Weighted Anderson clusters for a spin-(½, ½, 1) Heisenberg strip with three sites, one square and three pentagons per cell

Each cell n ∈ ℤ has spins aₙ, bₙ and cₙ of lengths ½, ½ and 1 (ħ = 1), and

H = Σₙ [0.5 (aₙ·cₙ + cₙ·bₙ₊₁) + aₙ·aₙ₊₁ + bₙ·bₙ₊₁ + bₙ·aₙ₊₁].

Bound the ground-state energy per cell, e, by sharing each coupling among its copies in a finite cluster, equally and then optimally.

Gaps come from the printed, rounded bounds.

If the translates of K add up to H, then e is at least K's lowest level. All bounds are verified and rounded outwards. On the consecutive sites a₁, b₁, c₁, a₂, b₂ (written a₁…b₂), equal shares give

K = (1/2) (a₁·c₁ + c₁·b₂) + a₁·a₂ + b₁·b₂ + b₁·a₂.

For total spin 0, with a₁ + b₁ and a₁ + b₁ + c₁ of lengths (1, 0), (0, 1) or (1, 1), the matrix is [[−1/2, 1/4, −√2/2], [1/4, −1/2, −√2/2], [−√2/2, −√2/2, −5/4]]. The sectors of K begin at −(3 + 2√5)/4 ≈ −1.86803 for total spin 0 (3 multiplets), −1.765 for 1 (6), −0.559 for 2 (4) and 1.25 for 3 (1). So e ≥ −1.869.

On a₁…a₃, equal shares give

K = (1/4) (a₁·c₁ + a₂·c₂) + (1/2) (c₁·b₂ + a₁·a₂ + a₂·a₃ + b₁·a₂ + b₂·a₃) + b₁·b₂.

The sectors of K begin at −1.685 for total spin ½ (19 multiplets), −1.7371 for 3/2 (24), −1.565 for 5/2 (16), −0.463 for 7/2 (6) and 1.25 for 9/2 (1). So e ≥ −1.738.

The lowest multiplet has ⟨a₁·c₁⟩ = −0.93 and ⟨a₂·c₂⟩ = −0.56; ⟨a₁·a₂⟩ = −0.10 and ⟨a₂·a₃⟩ = −0.50; ⟨b₁·a₂⟩ = −0.288 and ⟨b₂·a₃⟩ = −0.275. To first order, moving part of a positive coupling to a copy with a higher mean raises the level, though the joint optimum need not follow this for every copy. Optimizing and rounding gives

K = 0.15 a₁·c₁ + 0.35 a₂·c₂ + 0.5 c₁·b₂ + 0.65 a₁·a₂ + 0.35 a₂·a₃ + b₁·b₂ + 0.65 b₁·a₂ + 0.35 b₂·a₃.

The sectors of K begin at −1.617 for total spin ½, −1.690 for 3/2, −1.681 for 5/2, −0.464 for 7/2 and 1.25 for 9/2. So e ≥ −1.690.

Matrix-product states of bond dimension χ give e ≤ −1.110 (χ = 2), −1.343 (χ = 4), −1.384 (χ = 8), −1.407 (χ = 16), −1.420 (χ = 32) and −1.423 (χ = 48). For 9 of the 18 clusters tried, picked by their results, the table has the lower bound with equal shares, that level's total spin, and the bound with optimized shares. A gap is the distance to −1.423 as a fraction of |e| ≈ 1.423.

cluster | spins | states | equal shares | total spin | gap | optimized | gap | time
a₁…b₂ | 5 | 48 | −1.869 | 0 | 31% | −1.869 | 31% | 0.01 s
a₁…c₂ | 6 | 144 | −1.802 | 1 | 27% | −1.797 | 26% | 0.01 s
a₁…a₃ | 7 | 288 | −1.738 | 3/2 | 22% | −1.690 | 19% | 0.06 s
a₁…b₃ | 8 | 576 | −1.640 | 0 | 15% | −1.534 | 7.8% | 0.05 s
b₁…c₃ | 8 | 864 | −1.761 | ½ | 24% | −1.689 | 19% | 0.09 s
c₁…a₄ | 8 | 864 | −1.761 | ½ | 24% | −1.689 | 19% | 0.08 s
a₁…c₃ | 9 | 1728 | −1.628 | 0 | 14% | −1.534 | 7.8% | 0.2 s
a₁…a₄ | 10 | 3456 | −1.596 | ½ | 12% | −1.529 | 7.4% | 0.2 s
a₁…b₄ | 11 | 6912 | −1.571 | 0 | 10% | −1.507 | 5.9% | 0.9 s

So −1.507 ≤ e ≤ −1.423. The lower bound comes from the row a₁…b₄, whose shares are listed below. Optimized, a₁…b₃ already beats the −1.571 of eleven spins with equal shares. On a₁…b₃ optimizing gains 0.106. With the rest kept equal, reweighting aₙ·cₙ and cₙ·bₙ₊₁ alone recovers 99.8% of the unrounded gain; aₙ·aₙ₊₁, bₙ·bₙ₊₁ and bₙ·aₙ₊₁ alone, 16% (separate gains need not add up).

On a₁…b₄, the rounded shares below, listed from left to right, prove e ≥ −1.507. At the optimum, some state of the lowest level gives all copies of a term one mean. The means are uncertified.

term | copies' means at equal shares | new shares | common mean at the optimum | trial state
aₙ·cₙ | −0.87, −0.53, −0.43 | 0.05, 0.26, 0.19 | −0.575 | −0.640
cₙ·bₙ₊₁ | −0.43, −0.53, −0.87 | 0.19, 0.26, 0.05 | −0.575 | −0.640
aₙ·aₙ₊₁ | −0.25, −0.28, −0.36 | 0.26, 0.51, 0.23 | −0.332 | −0.252
bₙ·bₙ₊₁ | −0.36, −0.28, −0.25 | 0.23, 0.51, 0.26 | −0.332 | −0.252
bₙ·aₙ₊₁ | −0.38, −0.33, −0.38 | 0.28, 0.44, 0.28 | −0.267 | −0.279

Periodic rings have the uncertified energies per cell −1.4582 for 3 cells (inside [−1.507, −1.423]) and −1.3903 for 4 (above).

With coupling J on aₙ·aₙ₊₁, bₙ·bₙ₊₁ and bₙ·aₙ₊₁, the cluster a₁…a₃ has these rounded best shares. The upper bounds use χ ≤ 16.

J | equal-share bound | shares of aₙ·cₙ | aₙ·aₙ₊₁ | bₙ·aₙ₊₁ | e ≥ | e ≤
0.25 | −1.077 | 0.3, 0.2 | 0.2, 0.05 | 0.1, 0.15 | −1.066 | −1.030
0.5 | −1.244 | 0.2, 0.3 | 0.4, 0.1 | 0.3, 0.2 | −1.219 | −1.114
1.5 | −2.342 | 0.2, 0.3 | 0.9, 0.6 | 1, 0.5 | −2.292 | −1.868
2 | −2.991 | 0.2, 0.3 | 1.2, 0.8 | 1.4, 0.6 | −2.939 | −2.405